Closed-form bounds for a C₁₁H₁₁ radical with one square in the Hubbard model

The molecule is C₁₁H₁₁, with the SMILES [CH2]C1=CC(=C)C1=CC=CC=C. Its 11 carbons, numbered in that order, have one π orbital each, and the 11 bonds are 1–2–3–4–5, 6–7–8–9–10–11, 2–6 and 4–6. The Hamiltonian is H = −t Σ hᵢⱼ + U Σ nᵢ↑nᵢ↓, where hᵢⱼ = Σσ (c†ᵢσ cⱼσ + h.c.) hops along a bond. Here t = 1 and U = 12, so energies are in units of t.

We bracket E₀, the lowest energy of this finite lattice model with 11 π electrons, from the bond graph and its spectrum. Working figures are rounded, while bounds come from interval arithmetic.

Bounds are rounded outwards (lower ones down, upper ones up), and working figures to the nearest. Gaps and percentages come from the printed bounds, and a percentage after “at least” is rounded down.

The graph is bipartite, with the six atoms 1, 3, 5, 6, 8 and 10 on one sublattice and five on the other, so by Lieb's theorem the ground state has spin 1/2. Its adjacency matrix A has one zero eigenvalue, and the others are ±x, where y = x² solves y⁵ − 11y⁴ + 39y³ − 54y² + 28y − 3 = 0. So x = 2.36736, 1.73205, 1.11948, 1 and 0.37733. Dropping the repulsion gives E₀ ≥ −2Σx ≥ −13.193.

At half filling the repulsion equals 6Σ(nᵢ − 1)². Give each atom all of its repulsion and half of each hop. Its d neighbours act as one orbital with hopping √d/2, so that star's lowest energy is 3 − √(9 + d). With three of degree 1, five of degree 2 and three of degree 3, E₀ ≥ −3×0.1623 − 5×0.3167 − 3×0.4642 = −3.4630.

Langer and Mattis's bound splits H − 33 by spin, into two copies of Tσ + 3Σsᵢ(nᵢσ − ½), where Tσ is one spin's hopping and sᵢ = 2nᵢ,−σ − 1 = ±1 is conserved. With s the diagonal matrix of those signs, each is at least −½tr√(A² + 9 − 3(As + sA)). Changing sign on one sublattice reverses only the last term, so by concavity it can be dropped:
E₀ ≥ 33 − tr√(A² + 9) ≈ 33 − 2(3.8216 + 3.4641 + 3.2021 + 3.1623 + 3.0236) − 3 = −3.3474, and the certified bound is E₀ ≥ −3.348.

Counting closed walks avoids the eigenvalues. From tr A² = 22, Jensen's inequality gives E₀ ≥ 33 − 11√(2 + 9) ≥ −3.483. The graph has 11 bonds, 14 two-bond paths, 17 three-bond paths, three three-armed stars, one 4-cycle and three tailed 4-cycles, so tr A⁴ = 2×11 + 4×14 + 8×1 = 86 and tr A⁶ = 2×11 + 12×14 + 6×17 + 12×3 + 48×1 + 12×3 = 412. The Gauss rule with these moments of y = x² has nodes at the roots of 77y² − 440y + 278, 0.7234 and 4.9909, with weights 7.7094 and 3.2906. It can only overestimate √(y + 9), whose fourth derivative is negative, so E₀ ≥ −3.349, which recovers 99% of the 0.135 that Jensen lost.

For upper bounds, let the two spins fill the negative levels of −A with opposite staggered potentials ±Δ. At Δ = 5.8, with ω = √(x² + Δ²), each eigenvalue ±x contributes −x²/ω to the hopping energy and Δ/ω to the total staggered moment.

x | eigenvalues | ω | x²/ω | Δ/ω
2.36736 | 2 | 6.26453 | 0.89462 | 0.92585
1.73205 | 2 | 6.05310 | 0.49561 | 0.95819
1.11948 | 2 | 5.90705 | 0.21216 | 0.98188
1.00000 | 2 | 5.88558 | 0.16991 | 0.98546
0.37733 | 2 | 5.81226 | 0.02450 | 0.99789
0.00000 | 1 | 5.80000 | 0.00000 | 1.00000

The hopping energy is −3.59360, and the moment per atom is m = 0.972595. Each atom's double occupancy is (1 − mᵢ²)/4, and uneven moments only lower the total, so this spin-density wave's repulsion is at most 33(1 − m²) ≈ 1.78395, and E₀ ≤ −1.809. A self-consistent unrestricted determinant reaches −1.812, with |n↑ − n↓| = 0.99 (1, 5, 11), 0.97 (3, 7, 8, 9, 10) and 0.96 (2, 4, 6) on the atoms in brackets.

A product of singlets puts the two-electron ground state on 2–3, 4–5, 6–7, 8–9 and 10–11 (6 − √40 = −0.3246 each), and leaves one electron on atom 1. The other six bonds average to zero, so E₀ ≤ −1.622.

With the unrestricted determinant, −3.348 ≤ E₀ ≤ −1.812, a gap of 85% of that state's binding energy from separate atoms. A Lanczos vector over 213,444 determinants reaches −2.414, so at least 39% of that gap is on the upper side. Redoing the closed-form constructions at other U gives:

U | E₀ ≥ | ≤ spin-density wave | ≤ product of singlets | gap to the best of these
0.5 | −12.028 | −11.831 | −8.827 | 1.7%
1 | −11.022 | −10.487 | −7.807 | 5.1%
2 | −9.386 | −8.013 | −6.180 | 17%
4 | −7.109 | −4.957 | −4.142 | 43%
8 | −4.617 | −2.671 | −2.360 | 73%
16 | −2.604 | −1.364 | −1.231 | 91%